A spin-6 Bose gas with collision energies 6, 8, 6, 3, 0, 8, 6: bounds for all particle numbers

N bosons of spin f = 6 share one spatial mode, so each has 13 states. With n_F the number of pairs of total spin F = 0, 2, 4, 6, 8, 10, 12,
H = 6 n₀ + 8 n₂ + 6 n₄ + 3 n₆ + 8 n₁₀ + 6 n₁₂.
Bound the ground-state energy E_N for every N, and the energy per pair e = lim 2E_N/N².

Bounds are rounded outwards (lower ones down, upper ones up), and the certificate's constant and x_F terms down. Gaps and percentages come from the printed numbers, and pair fractions are rounded to sum to 1.

The energy per pair is linear in the fractions x_F of pairs with each F, and any condensate bounds it from above. In one Zeeman state the x_F are squared Clebsch–Gordan coefficients, and the energies are about 6 for |6⟩, 6.957 for |5⟩, 4.473 for |4⟩, 4.537 for |3⟩, 5.055 for |2⟩, 5.479 for |1⟩ and 5.414 for |0⟩. The lowest has x = (0, 0, 0, 0, 45/133, 110/437, 66/161). Among all superpositions of two Zeeman states, the following have the two lowest interior minima. The state √p |6⟩ + √(1 − p) |−2⟩ has at most 6 p² + 5.0554 (1 − p)² + 4.3719 p(1 − p), which is at most 3.824 at p = 0.429. The state √p |6⟩ + √(1 − p) |−1⟩ has at most 6 p² + 5.4790 (1 − p)² + 4.3347 p(1 − p), which is at most 3.944 at p = 0.464. Varying all 13 amplitudes gives e ≤ 3.781, with x ≈ (0.0007, 0.0197, 0.0918, 0.2388, 0.2915, 0.1032, 0.2543).

For k = 1, …, 12, the rank-k multipole's square, N + 2 Σ R_k(F) n_F with the 6j symbol R_k(F) = 13{6 6 F; 6 6 k}, isn't negative. So G_k = Σ R_k(F) x_F ≥ −1/(N − 1), which tends to 0. Minimizing over the x_F under such conditions bounds e from below. Start from e ≥ 0 at x₈ = 1, and each time impose the violated one that gains most. Only the closest runners-up are named, and bounds come from the unrounded minima.
1. G₂ = (770 x₀ + 609 x₂ + 280 x₄ − 105 x₆ − 370 x₈ − 275 x₁₀ + 484 x₁₂)/770 is −37/77 there. Imposing G₂ ≥ 0 gives e ≥ 1.947, at x₀ = 37/114 and x₈ = 77/114. In its place, G₅ (which was −0.18) would give 1.716, G₆ (which was −0.33) would give 1.418 and G₁ (which was −0.14) would give 0.857.
2. G₅ = (−5236 x₀ − 578 x₂ + 2320 x₄ − 903 x₆ − 930 x₈ + 1749 x₁₀ + 484 x₁₂)/5236 is −0.445 there. Imposing G₅ ≥ 0 gives e ≥ 2.808, at x₄ ≈ 0.146, x₈ ≈ 0.532 and x₁₂ ≈ 0.322. In its place, G₁₁ (which was −0.31) would give 2.568, G₇ (which was −0.27) would give 2.502 and G₁ (which was −0.42) would give 2.333.
3. G₆ = (14212 x₀ − 1938 x₂ − 3800 x₄ + 5253 x₆ − 4710 x₈ + 5797 x₁₀ + 484 x₁₂)/14212 is −0.204 there. Imposing G₆ ≥ 0 gives e ≥ 3.335, at x₄ ≈ 0.2168, x₆ ≈ 0.3735, x₈ ≈ 0.2573 and x₁₂ ≈ 0.1524.
4. G₁ = (−42 x₀ − 39 x₂ − 32 x₄ − 21 x₆ − 6 x₈ + 13 x₁₀ + 36 x₁₂)/42 is −0.258 there. Imposing G₁ ≥ 0 gives e ≥ 3.570, at x₄ ≈ 0.108, x₆ ≈ 0.248, x₈ ≈ 0.305, x₁₀ ≈ 0.073 and x₁₂ ≈ 0.266. In its place, G₄ (which was −0.057) would give 3.456.
All 12 now hold. As Σ x_F = 1,
6 x₀ + 8 x₂ + 6 x₄ + 3 x₆ + 8 x₁₀ + 6 x₁₂ ≥ 3.5698 + 1.137 G₂ + 8.602 G₅ + 4.121 G₆ + 0.9096 G₁ + 6.6838 x₀ + 5.887 x₂,
so for every N, 3.5698 N(N − 1) − 14.7696 N ≤ 2E_N ≤ 3.781 N(N − 1). This certificate is rounded. The unrounded one, which isn't printed, proves the stronger 3.570.

Unrounded, the best condensate has, for k ≤ 8, G₁ ≈ 0, G₂ ≈ 8.1×10⁻⁶, G₃ ≈ 0.21, G₄ ≈ 0.062, G₅ ≈ 0.0029, G₆ ≈ 0.016, G₇ ≈ 0.035, G₈ ≈ 0.067. With its energy rounded up to 3.781, the excess of 0.2112 over 3.5698 comes from the certificate's terms (multiplier times value in the unrounded state), led by 5.887·0.0197 for x₂ (55%), 4.121·0.0158 for G₆ (31%), 8.602·0.00288 for G₅ (12%) and 6.6838·0.000660 for x₀ (2%).

Any q of the bosons have at least the q-particle ground energy, so that energy per pair also bounds e. It can be taken for the plain H, or after subtracting the best multiples of the G_k.
q | levels | e ≥, plain | e ≥, with G_k | gap | time
2 | 7 | 0.000 | 3.570 | 17% | 1 ms
3 | 25 | 1.689 | 3.570 | 17% | 0.2 s
4 | 86 | 1.689 | 3.570 | 17% | 0.4 s
6 | 676 | 2.781 | 3.570 | 17% | 2 s
Gaps are shares of 457/91 − 3.781, the gain over the mean pair energy. So 3.570 ≤ e ≤ 3.781, with the lower bound from the unrounded certificate. With the energy capped at that upper bound, the linear program proves that the optimal condensate has x₀ ≤ 0.032 and a spin per boson, √(42 G₁), of at most 3.13.

At finite N, the bounds on E_N are:
N | ≥ (same certificate) | ≥ (linear program at this N) | ≤ (diagonalization) | ≤ (condensate)
4 | −8.2 | 3.5 | 10.2 | 22.7
5 | −1.3 | 10.2 | 25.5 | 37.9
6 | 9.2 | 20.4 | 41.8 | 56.8
8 | 40.8 | 51.8 | 83.4 | 105.9
9 | 62.0 | 72.7 | 113.6 | 136.2